Bound states of a network with eleven attractive vertices and two leads

The wires are AD, EH, GI of length 1; DE, FG, GH, HJ, JL of length 2; AB, BC, CF, JK of length 3. Half-infinite leads start at I and K. A continuous ψ has the energy ∫ψ′² + Σαψ(vertex)², with α = −2 at B, E, I, J and L; α = −1 at A, C, D, F, H and K; α = 0 at G. Count the levels λ = −κ² below the continuum, and bound them.

Bounds on λ and κ are rounded outwards (lower ones down, upper ones up), and for the supersolution κ coth κℓ is rounded down and κ/sinh κℓ up. Percentages and factors come from the printed bounds, and are rounded up.

For given vertex values, named after the vertices, the least energy is approached with ψ linear on the wires and nearly constant on the leads:

A²/3 − 4B²/3 − C²/3 + D²/2 − E²/2 − F²/6 + 2G² + H² − I² − 2J²/3 − 2K²/3 − 3L²/2 − 2AB/3 − 2AD − 2BC/3 − 2CF/3 − DE − 2EH − FG − GH − 2GI − HJ − 2JK/3 − JL
= −(I + G)² − (2/3)(K + J/2)² − (3/2)(L + J/3)² − (1/3)(J + 3H/2)² + (1/3)(A − B − 3D)² − (5/3)(B + C/5 + 3D/5)² − (4/15)(C − 3D/4 + 5F/4)² − (7/4)(D + 2E/7 + F/7)² − (5/14)(E − F/5 + 14H/5)² + (3/10)(F − 5G/3 − 2H/3)² + (13/6)(G − 5H/13)² + (213/52)H².

With eight negative squares, there are exactly eight negative levels.

Cutting every wire at its midpoint lowers all levels, and forcing ψ = 0 at a vertex's neighbours raises the lowest. Either way, each attractive vertex is left at the centre of a star, whose κ solves one equation.

vertex | cut star | pinned star
A | κ[tanh(κ/2) + tanh(3κ/2)] = 1, κ ≤ 0.816 | unbound: Σ1/ℓ = 4/3 ≥ 1
B | κ[2 tanh(3κ/2)] = 2, κ ≤ 1.082 | κ[2 coth(3κ)] = 2, κ ≥ 0.994
C | κ[2 tanh(3κ/2)] = 1, κ ≤ 0.661 | κ[2 coth(3κ)] = 1, κ ≥ 0.429
D | κ[tanh(κ/2) + tanh(κ)] = 1, κ ≤ 0.888 | unbound: Σ1/ℓ = 3/2 ≥ 1
E | κ[tanh(κ/2) + tanh(κ)] = 2, κ ≤ 1.362 | κ[coth(κ) + coth(2κ)] = 2, κ ≥ 0.742
F | κ[tanh(κ) + tanh(3κ/2)] = 1, κ ≤ 0.714 | κ[coth(2κ) + coth(3κ)] = 1, κ ≥ 0.323
H | κ[tanh(κ/2) + 2 tanh(κ)] = 1, κ ≤ 0.67 | unbound: Σ1/ℓ = 2 ≥ 1
I | κ[1 + tanh(κ/2)] = 2, κ ≤ 1.279 | κ[1 + coth(κ)] = 2, κ ≥ 0.796
J | κ[2 tanh(κ) + tanh(3κ/2)] = 2, κ ≤ 0.879 | κ[2 coth(2κ) + coth(3κ)] = 2, κ ≥ 0.566
K | κ[1 + tanh(3κ/2)] = 1, κ ≤ 0.587 | κ[1 + coth(3κ)] = 1, κ ≥ 0.47
L | κ[tanh(κ)] = 2, κ ≤ 2.066 | κ[coth(2κ)] = 2, κ ≥ 1.99

So −4.27 ≤ λ₁ ≤ −3.96.

For given vertex values, the least energy plus κ²∫ψ² is a quadratic form. Its matrix Q has the diagonal α + κ×(leads) + Σκ coth κℓ and the off-diagonals −κ/sinh κℓ. At κ = 2.01, (κ coth κℓ, κ/sinh κℓ) is (2.083, 0.549) for ℓ = 1; (2.011, 0.073) for ℓ = 2; (2.010, 0.010) for ℓ = 3. Rounded down and applied to (1, 1, 1, 1, 1, 1, 1, 1, 1, 1, 1, 20), Q gives

A: 3.093×1 − 0.010×1 − 0.549×1 = 2.534
B: 2.020×1 − 0.010×(1 + 1) = 2
C: 3.020×1 − 0.010×(1 + 1) = 3
D: 3.094×1 − 0.549×1 − 0.073×1 = 2.472
E: 2.094×1 − 0.073×1 − 0.549×1 = 1.472
F: 3.021×1 − 0.010×1 − 0.073×1 = 2.938
G: 6.105×1 − 0.073×(1 + 1) − 0.549×1 = 5.41
H: 5.105×1 − 0.549×1 − 0.073×(1 + 1) = 4.41
I: 2.093×1 − 0.549×1 = 1.544
J: 4.032×1 − 0.073×(1 + 20) − 0.010×1 = 2.489
K: 3.020×1 − 0.010×1 = 3.01
L: 0.011×20 − 0.073×1 = 0.147

Such a positive vector with no negative row (a supersolution) makes Q positive semidefinite, so λ₁ ≥ −4.0401. In general Q has one negative pivot for each level below −κ². Take the pivots from A to L.

At κ = 2.001 they are 3.08, 2.00, 3.00, 2.98, 2.08, 3.00, 6.08, 4.93, 2.03, 4.00, 3.00, 0.0010, and at 1.999 the negative one is L's −0.0010, so −4.0041 ≤ λ₁ ≤ −3.9960.
At κ = 1.029 they are 1.36, 0.060, 0.919, 0.807, 0.305, 1.09, 3.39, 0.104, 0.107, 0.194, 1.02, −1.32, and at 1.028 the negative ones are J's −0.23 and L's −0.64, so −1.0589 ≤ λ₂ ≤ −1.0567.
At κ = 1.003 they are 1.32, 0.0083, −0.163, 3.84, 0.335, 1.05, 3.32, 0.212, 0.081, 0.644, 0.996, −1.08, and at 1.002 the negative ones are C's −0.54, J's −1.2 and L's −0.90, so −1.0061 ≤ λ₃ ≤ −1.0040.
At κ = 0.95 they are 1.24, −0.097, 1.04, 0.729, 0.162, 0.938, 3.18, −2.37, 0.0020, 0.934, 0.893, −1.10, and at 0.949 the negative ones are B's −0.099, H's −2.4, J's −2.8 and L's −0.98, so −0.9025 ≤ λ₄ ≤ −0.9006.
At κ = 0.649 they are 0.813, −0.692, 0.404, −0.122, 1.09, 0.340, 2.21, 0.733, −0.661, −0.00096, 37.7, 0.076, and at 0.648 the negative ones are B's −0.69, D's −0.12, I's −0.67, J's −0.0094 and L's −0.027, so −0.4213 ≤ λ₅ ≤ −0.4199.
At κ = 0.579 they are 0.725, −0.829, 0.285, −0.345, 0.287, 0.162, 1.51, −2.38, −0.771, 0.108, −0.215, 0.073, and at 0.578 the negative ones are B's −0.83, D's −0.35, H's −2.5, I's −0.78, K's −0.24 and L's −0.011, so −0.3353 ≤ λ₆ ≤ −0.3340.
At κ = 0.53 they are 0.668, −0.924, 0.207, −0.515, 0.104, −0.027, 8.89, −2.29, −0.037, 0.903, 0.050, −1.74, and at 0.529 the negative ones are B's −0.93, D's −0.52, F's −0.033, H's −2.5, I's −0.12, K's −0.13 and L's −0.68, so −0.2809 ≤ λ₇ ≤ −0.2798.
At κ = 0.319 they are 0.463, −1.32, −0.079, −0.981, −0.177, 1.59, 2.03, 5.23, −1.16, −0.479, −0.079, 0.015, and at 0.318 the negative ones are B's −1.3, C's −0.080, D's −0.99, E's −0.18, I's −1.2, J's −0.48, K's −0.081 and L's −0.012, so −0.10177 ≤ λ₈ ≤ −0.10112.

Against those upper bounds, κ² of the deepest cut stars overstates the binding energies by at most 6.9%, 76%, 63%, 30%, 88%, a factor of 2.4, a factor of 2.4 and a factor of 5.1, and the supersolution, with κ set just above the numerical ground state's, overstates the first by at most 1.2%.